Relaxation rate of a birth–death process with inflow

A count n = 0, 1, 2, … rises by one at rate b(n) = 16 (inflow) and falls by one at rate d(n) = 4n + 2n/(n + 1) (decay + Michaelis–Menten removal). Bound the generator's gap Δ, with no cut-off on n.

Bounds are rounded outwards (lower ones down, upper ones up), and the constant B in Hardy's inequality is rounded up. Percentages come from the printed bounds.

For any observable f, the differences f(n+1) − f(n) decay under a tridiagonal matrix whose row n is −d(n), a(n) = b(n) + d(n+1), −b(n+1). Constants drop out, so its lowest level is Δ. A positive trial vector with successive ratios v(n) gives Chen's Barta-type bound Δ ≥ inf κ(n), κ = a(n) − d(n)/v(n−1) − b(n+1)v(n).
With v = 1, κ = (4n² + 12n + 10)/[(n + 1)(n + 2)], and runs 5, 13/3, 25/6, 4.1, 61/15, 85/21, …. Its infimum is the limit n → ∞, so Δ ≥ 4.

From π(n+1)/π(n) = b(n)/d(n+1), the equilibrium π runs 0.031, 0.101, 0.173, 0.205, 0.186, 0.137, 0.085, 0.046, 0.022, 0.0092, 0.0035, …, with median 3. Hardy's inequality gives Δ ≥ 1/(4B), where B is the largest product of a tail's probability and the resistance Σ1/(πb) between it and the median. From the unrounded π, the largest on each side are 0.132 × 0.983 for n ≤ 1 and 0.305 × 0.642 for n ≥ 5. So Δ ≥ 1/(4 × 0.196) ≥ 1.27.

To force κ ≥ x, take p(n) = b(n+1)v(n) from the pivots p(n) = a(n) − x − b(n)d(n)/p(n−1):
n | b | d | a | p at x = 4.1, rounded down | at 4.2, up
0 | 16 | 0 | 21 | 16.9 | 16.8
1 | 16 | 5 | 76/3 | 16.49 | 16.38
2 | 16 | 28/3 | 29.5 | 16.34 | 16.19
3 | 16 | 13.5 | 33.6 | 16.28 | 16.06
4 | 16 | 17.6 | 113/3 | 16.26 | 15.94
5 | 16 | 65/3 | 292/7 | 16.29 | 15.77
6 | 16 | 180/7 | 45.75 | 16.39 | 15.47
7 | 16 | 29.75 | 448/9 | 16.63 | 14.81
8 | 16 | 304/9 | 53.8 | 17.2 | 13.11
9 | 16 | 37.8 | 636/11 | 18.55 | 7.486
10 | 16 | 460/11 | 371/6 | 21.66 | −31.74
11 | 16 | 275/6 | 856/13 | – | –
As p(10) ≥ (4/3)b(11), continue with v = 4/3. Then κ(11 + j) − 4.1 ≥ (30j³ + 932j² + 9215j + 28257)/[30(j + 12)(j + 13)] ≥ 0, so Δ ≥ 4.1. The pivot −31.74 shows that a finite block has a level at or below 4.2, so Δ ≤ 4.2.

The same two tests, with x optimized:
pivots kept | tail v | Δ ≥ | Δ ≤ | width over the best upper bound | seconds
2 | 51/50 | 4.02 | 14.0 | 241% | 0.06
5 | 51/50 | 4.088 | 6.45 | 57% | 0.07
7 | 51/50 | 4.112 | 4.91 | 19% | 0.08
10 | 51/50 | 4.1309 | 4.225 | 2.3% | 0.07
12 | 51/50 | 4.13317 | 4.148 | 0.36% | 0.08
15 | 51/50 | 4.13353 | 4.13397 | 0.011% | 0.08
17 | 51/50 | 4.13354 | 4.13358 | <0.001% | 0.1

So 4.13354 ≤ Δ ≤ 4.13358, a width of under 0.001% of the upper bound. Hardy reaches 31% of that bound, and v = 1 reaches 97%. The test function n has ⟨b⟩/Var n ≈ 16.0/3.87, about 1.00 times that bound (uncertified).